A particle in a polyiamond of 44 triangles

·· ·· ▲A ▼B ▲C ▼D ▲E ·· ▲F ·· ··
▼G ▲H ▼I ▲J ▼K ▲L ▼M ▲N ▼O ▲P ▼Q
▲R ▼S ▲T ▼U ▲V ▼W ▲X ▼Y ▲Z ▼a ▲b
·· ▲c ▼d ▲e ▼f ▲g ▼h ▲i ▼j ▲k ··
·· ▼l ▲m ▼n ▲o ▼p ▲q ▼r ·· ·· ··

These equilateral triangles of side 1 are joined along their common edges. Bound the lowest eigenvalue λ₁ of the continuum −∇² with hard walls. Which corners limit the accuracy?

Bounds are rounded outwards (lower ones down, upper ones up), and the tabulated levels μ are rounded down. Gaps come from the printed bounds.

The area is 11√3, so Faber–Krahn gives λ₁ ≥ 0.9535. Along the three lattice directions, chord lengths ℓ are at most (6, 5, 5) in J, K, L, U, V, W and X; (5, 5, 5) in f, g and h; (6, 5, 4) in M, N, T and Y. Each chord costs at least π²/ℓ², |∇ψ|² is 2/3 of the three squared derivatives' sum, and no triangle, listed or not, has a smaller Σ1/ℓ² than the first, so λ₁ ≥ (2π²/3)(1/36 + 1/25 + 1/25) ≥ 0.7091.

Crouzeix–Raviart functions are linear on each triangle and match only at edge midpoints. Their lowest level μ obeys μu = 16u − 4s, where s sums u over the other edges of an edge's two triangles. By Collatz–Wielandt, the largest s/u for any positive u on the 55 inner edges bounds μ from below:

edge | u | s | s/u ≤
AB | 15 | 29 + 25 = 54 | 3.600
AI | 29 | 15 + 37 + 56 = 108 | 3.725
BC | 25 | 15 + 25 + 51 = 91 | 3.640
CD | 25 | 25 + 51 + 18 = 94 | 3.760
CK | 51 | 25 + 25 + 68 + 74 = 192 | 3.765
DE | 18 | 25 + 40 = 65 | 3.612
EM | 40 | 18 + 70 + 60 = 148 | 3.700
FO | 21 | 48 + 31 = 79 | 3.762
GH | 19 | 37 + 34 = 71 | 3.737
HI | 37 | 29 + 19 + 34 + 56 = 138 | 3.730
HS | 34 | 19 + 37 + 23 + 49 = 128 | 3.765
IJ | 56 | 29 + 37 + 68 + 75 = 209 | 3.733
JK | 68 | 51 + 56 + 75 + 74 = 256 | 3.765
JU | 75 | 56 + 68 + 71 + 87 = 282 | 3.760
KL | 74 | 51 + 68 + 70 + 88 = 277 | 3.744
LM | 70 | 40 + 74 + 88 + 60 = 262 | 3.743
LW | 88 | 74 + 70 + 94 + 92 = 330 | 3.750
MN | 60 | 40 + 70 + 48 + 67 = 225 | 3.750
NO | 48 | 21 + 60 + 67 + 31 = 179 | 3.730
NY | 67 | 60 + 48 + 81 + 63 = 252 | 3.762
OP | 31 | 21 + 48 + 16 + 29 = 114 | 3.678
PQ | 16 | 31 + 29 = 60 | 3.750
Pa | 29 | 31 + 16 + 42 + 19 = 108 | 3.725
RS | 23 | 34 + 49 = 83 | 3.609
ST | 49 | 34 + 23 + 71 + 55 = 183 | 3.735
TU | 71 | 75 + 49 + 55 + 87 = 266 | 3.747
Td | 55 | 49 + 71 + 32 + 54 = 206 | 3.746
UV | 87 | 75 + 71 + 94 + 87 = 327 | 3.759
VW | 94 | 88 + 87 + 87 + 92 = 354 | 3.766
Vf | 87 | 87 + 94 + 70 + 76 = 327 | 3.759
WX | 92 | 88 + 94 + 81 + 83 = 346 | 3.761
XY | 81 | 67 + 92 + 83 + 63 = 305 | 3.766
Xh | 83 | 92 + 81 + 74 + 63 = 310 | 3.735
YZ | 63 | 67 + 81 + 42 + 47 = 237 | 3.762
Za | 42 | 29 + 63 + 47 + 19 = 158 | 3.762
Zj | 47 | 63 + 42 + 45 + 25 = 175 | 3.724
ab | 19 | 29 + 42 = 71 | 3.737
cd | 32 | 55 + 11 + 54 = 120 | 3.750
cl | 11 | 32 + 9 = 41 | 3.728
de | 54 | 55 + 32 + 70 + 46 = 203 | 3.760
ef | 70 | 87 + 54 + 46 + 76 = 263 | 3.758
en | 46 | 54 + 70 + 22 + 26 = 172 | 3.740
fg | 76 | 87 + 70 + 74 + 55 = 286 | 3.764
gh | 74 | 83 + 76 + 55 + 63 = 277 | 3.744
gp | 55 | 76 + 74 + 29 + 27 = 206 | 3.746
hi | 63 | 83 + 74 + 45 + 33 = 235 | 3.731
ij | 45 | 47 + 63 + 33 + 25 = 168 | 3.734
ir | 33 | 63 + 45 + 16 = 124 | 3.758
jk | 25 | 47 + 45 = 92 | 3.680
lm | 9 | 11 + 22 = 33 | 3.667
mn | 22 | 46 + 9 + 26 = 81 | 3.682
no | 26 | 46 + 22 + 29 = 97 | 3.731
op | 29 | 55 + 26 + 27 = 108 | 3.725
pq | 27 | 55 + 29 + 16 = 100 | 3.704
qr | 16 | 33 + 27 = 60 | 3.750

So μ ≥ 16 − 4×177/47 = 44/47, from VW. Liu's bound 1/λ₁ ≤ 1/μ + (0.1893h)² allows for what such functions miss on triangles of side h. With h = 1 it gives λ₁ ≥ 0.9057. From above, take a continuous piecewise linear ψ with these values on the lattice with h = 1/2, where dots lie on the wall:

             ·   ·   ·   ·   ·       ·
           ·   3   5   5   4   ·   ·   ·
 ·   ·   ·   5   8  10   9   6   ·   2   ·   ·   ·
   ·   2   6  10  13  14  13   9   6   3   1   ·
     ·   5  10  15  17  17  15  11   7   3   ·
   ·   2   7  13  17  19  18  15  10   5   1   ·
 ·   ·   ·   9  15  18  18  16  12   6   ·   ·   ·
       ·   5  10  14  16  15  12   7   2   ·
     ·   2   6   9  11  11   9   6   ·   ·   ·
       ·   2   4   5   6   5   4   ·
         ·   ·   ·   ·   ·   ·   ·

With Σψ² = 7056 and Σψψ′ = 19624 over neighbouring pairs, λ₁ ≤ 32(21168 − 19624)/(21168 + 19624) ≤ 1.212. On finer meshes, the same two methods give:

h | edges | μ | lower | upper | gap/upper | time
1/2 | 242 | 1.0855 | 1.075 | 1.202 | 11% | 20 ms
1/4 | 1012 | 1.1159 | 1.113 | 1.160 | 4.1% | 30 ms
1/8 | 4136 | 1.1279 | 1.127 | 1.146 | 1.7% | 0.1 s
1/16 | 16720 | 1.1327 | 1.1325 | 1.1399 | 0.65% | 1.7 s (also bounding λ₂ to λ₅)

The finest mesh also proves λ₂ ≥ ρ = 2.65. For a normalized trial state u of energy Λ < ρ and a field σ with div σ = −Λu, let η² = ∫|σ − ∇u|². Lehmann–Goerisch gives 1/λ₁ ≤ 1/Λ + ρη²/(Λ²(ρ − Λ)).

degree | triangles | η² | lower | upper Λ | gap/upper | time
2 | 176 | 0.0136 | 1.122 | 1.146 | 2.1% | 20 ms
4 | 176 | 0.00346 | 1.1323 | 1.1384 | 0.54% | 40 ms
2 | 336, graded | 0.0018 | 1.1346 | 1.1378 | 0.28% | 40 ms
4 | 496, graded | 1.6×10⁻⁵ | 1.136176 | 1.136205 | 0.0026% | 0.1 s

At a corner of angle θ, ψ grows as r to the power 180°/θ. With degree 4 and no grading, the small triangles that touch singular corners hold these shares of η²:

corner shared by | angle | exponent | share
RSTcd | 300° | 3/5 | 36.1%
EFMNO | 300° | 3/5 | 35.4%
Zabjk | 300° | 3/5 | 18.6%
ijkr | 240° | 3/4 | 3.6%
AGHI | 240° | 3/4 | 2.6%
GHRS | 240° | 3/4 | 1.6%
FOPQ | 240° | 3/4 | 0.9%
PQab | 240° | 3/4 | 0.8%
the other five together | – | – | 0.1%

The rest of the mesh holds 0.3%.